The first electron miniband of a GaAs/AlGaAs superlattice with eight layers in 38 nm

At zero in-plane momentum, an electron's envelope u(z) has H = −(d/dz) p (d/dz) + V, with p = (38.1/m) meV nm² for a relative mass m. These model layers repeat without end:

layer | material | d (nm) | V (meV) | m
1 | Al0.3Ga0.7As | 3 | 250 | 0.092
2 | GaAs | 6 | 0 | 0.067
3 | Al0.3Ga0.7As | 3 | 250 | 0.092
4 | GaAs | 7 | 0 | 0.067
5 | Al0.3Ga0.7As | 2.5 | 250 | 0.092
6 | GaAs | 7 | 0 | 0.067
7 | Al0.3Ga0.7As | 2.5 | 250 | 0.092
8 | GaAs | 7 | 0 | 0.067

Enclose miniband 1 for all Bloch vectors, in meV.

All bounds are rounded outwards (lower ones down, upper ones up). Widths, gaps and percentages come from the printed bounds.

A free (Neumann) cut lets u jump, so it can only lower the levels. A hard (Dirichlet) one forces u = 0, and can only raise them. Neither leaves any dependence on the Bloch vector. Cutting all eight interfaces leaves boxes with levels V + p(jπ/d)², from j = 0 if free and j = 1 if hard. Here p ≈ 414, 569, 414, 569, 414, 569, 414, 569 and pπ²/d² ≈ 454, 156, 454, 115, 654, 115, 654, 115. Rounded outwards, the free levels start 0, 0 and the hard ones 115, 115.

Cutting through the middles of layers 1, 3, 5 and 7 leaves four wells.

between layers | lowest free levels ≥ | lowest hard levels ≤
1 and 3 | 52.36 | 71.19
3 and 5 | 42.29 | 59.00, 238.59
5 and 7 | 41.00, 163.93 | 60.61
7 and 1 | 42.29 | 59.00, 238.59

Sorted, these put miniband 1 in [41.00, 59.00] and miniband 2 above 42.29, which doesn't separate them.

Each level is certified by a count. A layer's solution with end values u and w gives ⟨H − E⟩ = a(u² + w²) − 2buw, where q = √(|E − V|/p), a = pq cot qd and b = pq/sin qd (hyperbolic if E < V). Adding these forms gives an exact Schur complement, a cyclic matrix in which neighbouring interfaces couple by −b (the last by +b if u is antiperiodic). So the levels below E number Σ ⌊qd/π⌋, over layers with E > V, plus that matrix's negative pivots (Wittrick–Williams).

By Floquet theory the bottom of miniband 1 is the first periodic level. At E = 42.76, with p and q unrounded in the later columns:

layer | E − V | q | qd | a | b
1 | −207.24 | 0.7074 | 2.122 | 301.485 | 71.194
2 | 42.76 | 0.2742 | 1.645 | −11.639 | 156.369
3 | −207.24 | 0.7074 | 2.122 | 301.485 | 71.194
4 | 42.76 | 0.2742 | 1.920 | −56.695 | 165.922
5 | −207.24 | 0.7074 | 1.769 | 310.519 | 102.945
6 | 42.76 | 0.2742 | 1.920 | −56.695 | 165.922
7 | −207.24 | 0.7074 | 1.769 | 310.519 | 102.945
8 | 42.76 | 0.2742 | 1.920 | −56.695 | 165.922

From the interface before layer 1, the diagonal is 244.790, 289.846, 289.846, 244.790, 253.824, 253.824, 253.824, 253.824 and the corner entry −165.922. These rounded entries have pivots 245, 269, 199, 219, 128, 171, 93.0, 0.30, of the same signs as the exact ones, so the count is 0 + 0 = 0 and the bottom is above 42.76.

The top of miniband 1 is the first antiperiodic level. At E = 43.36:

layer | E − V | q | qd | a | b
1 | −206.64 | 0.7064 | 2.119 | 301.101 | 71.316
2 | 43.36 | 0.2761 | 1.657 | −13.539 | 157.608
3 | −206.64 | 0.7064 | 2.119 | 301.101 | 71.316
4 | 43.36 | 0.2761 | 1.933 | −59.489 | 167.916
5 | −206.64 | 0.7064 | 1.766 | 310.162 | 103.075
6 | 43.36 | 0.2761 | 1.933 | −59.489 | 167.916
7 | −206.64 | 0.7064 | 1.766 | 310.162 | 103.075
8 | 43.36 | 0.2761 | 1.933 | −59.489 | 167.916

From the interface before layer 1, the diagonal is 241.612, 287.562, 287.562, 241.612, 250.673, 250.673, 250.673, 250.673 and the corner entry 167.916. These rounded entries have pivots 242, 267, 194, 215, 120, 162, 76.6, −0.40, of the same signs as the exact ones, so the count is 0 + 1 = 1 and the top is below 43.36.

Bisecting on the same count gives the levels for each choice of cut:

cut at | bottom ≥ | top ≤ | excess over the last row's width | time
every interface | 0 | 115 | 1.9×10⁴% | –
every barrier | 41.00 | 59.00 | 2961% | 0.2 s
middle of layer 1 only | 42.30 | 43.70 | 138% | 62 ms on average
middle of layer 2 only | 42.765 | 43.353 | none to these digits | –
middle of layer 3 only | 42.30 | 43.70 | 138% | –
middle of layer 4 only | 41.94 | 44.70 | 369% | –
middle of layer 5 only | 42.31 | 46.07 | 539% | –
middle of layer 6 only | 42.76 | 47.66 | 733% | –
middle of layer 7 only | 42.31 | 46.07 | 539% | –
middle of layer 8 only | 41.94 | 44.70 | 369% | –
no cut | 42.765 | 43.353 | – | 53 ms

The free cut in layer 1 loses about 0.47 at the bottom. Adding γu² just after it and subtracting γu² just before it changes nothing in the uncut crystal, but makes the bound 42.640 at γ = −57, 42.764 at γ = −110 and 29.581 at γ = −230 meV nm. These γ are chosen from the uncut crystal's edge state, as about half, once and twice its p(du/dz)/u ≈ −113 there.

With no cut, the bottom is also at most 42.766 and the top at least 43.352, so the width lies in [0.586, 0.588]. Miniband 2 starts in [47.651, 47.652], so the gap above lies in [4.298, 4.300].